38 electrons in a three-dimensional parabolic dot

N = 38 electrons have H = Σ½(pᵢ² + rᵢ²) + ΣV(rᵢⱼ) on ℝ³, in oscillator units, with V = 0.5/r for each of 703 pair distances r. This is Hooke's atom with ω = 4 in atomic units. E is the ground-state energy.

Bounds are rounded outwards (lower ones down, upper ones up), and the constants in the tangent and Onsager bounds in the safe direction. Gaps come from the printed numbers.

Filling shells gives 2 × 1.5 + 6 × 2.5 + 12 × 3.5 + 18 × 4.5 = 141 for V = 0, of which 139.5 is internal. Keeping fractions x of the internal kinetic energy and y of the trap leaves 139.5√(xy).

Tangent: convexity in r² gives 1/r ≥ 3/(2 × 3.3) − r²/(2 × 3.3³). Over 703 pairs that uses 38 × 0.5/3.3³ ≤ 0.52871 of the trap, so E ≥ 1.5 + 139.5√0.47129 + 527.25/3.3, at least 257.04.

Pairs: give them 0.1 of the kinetic energy and 0.58 of the trap, as 0.2p²/38 + 0.58r²/76 + 0.5/r each. Its levels are certified to be at least 0.2454 if even and 0.2465 if odd, and the Young diagram [2¹⁹] allows the most even pairs, (703 − 323)/2 = 190. So E ≥ 1.5 + 139.5√(0.9 × 0.42) + 190 × 0.2454 + 513 × 0.2465 ≥ 260.34. Giving them everything, as Hall and Post do, yields 239.91.

Onsager: centre a countercharge 38 on the centre of mass, ρ = 0, filling a ball of radius 3.2. Its potential is at least 57(1 − ρ²/30.72)/3.2, and its self-energy is 866.4/3.2. Spreading each electron in a ball of radius 3.2/∛38 costs at most 0.9∛38/3.2. As field energy is positive, ΣV + 0.579834 × ½Σρᵢ² ≥ 0.5 × (406.1250 − 35.9312) up to rounding, so E ≥ 1.5 + 139.5√0.420166 + 185.0969, at least 277.02.

From above, average the C(20, 18) determinants of least quanta at internal frequency Ω. By relative quanta q, with 1/r in units of √(Ω/2π):
q | pairs | ⟨1/r⟩ | product
0 | 15499/304 | 2 | 101.967
1 | 18099/76 | 4/3 | 317.526
2 | 6477/76 | 7/6 | 99.428
3 | 3960/19 | 1 | 208.421
4 | 13995/304 | 11/12 | 42.200
5 | 5103/76 | 5/6 | 55.954
6 | 1071/152 | 25/32 | 5.505
The sum is 831.001, so the energy is 1.5 + 69.75(Ω + 1/Ω) + 165.761√Ω, and Ω = 0.63 gives E ≤ 287.73.

Relative to the shift 287.73 − 141, the gaps are 21% for the tangent, 19% for pairs and 7.3% for Onsager, so 277.02 ≤ E ≤ 287.73.

For other N:
N | free | tangent point | tangent bound | radius | Onsager | Ω | upper
19 | 56.5 | 2.85 | 88.73 | 2.75 | 92.81 | 0.71 | 97.28
37 | 136.5 | 3.3 | 246.90 | 3.2 | 265.75 | 0.64 | 276.14
39 | 145.5 | 3.35 | 267.29 | 3.25 | 288.42 | 0.63 | 299.48
76 | 354 | 3.95 | 760.90 | 3.8 | 842.84 | 0.55 | 868.19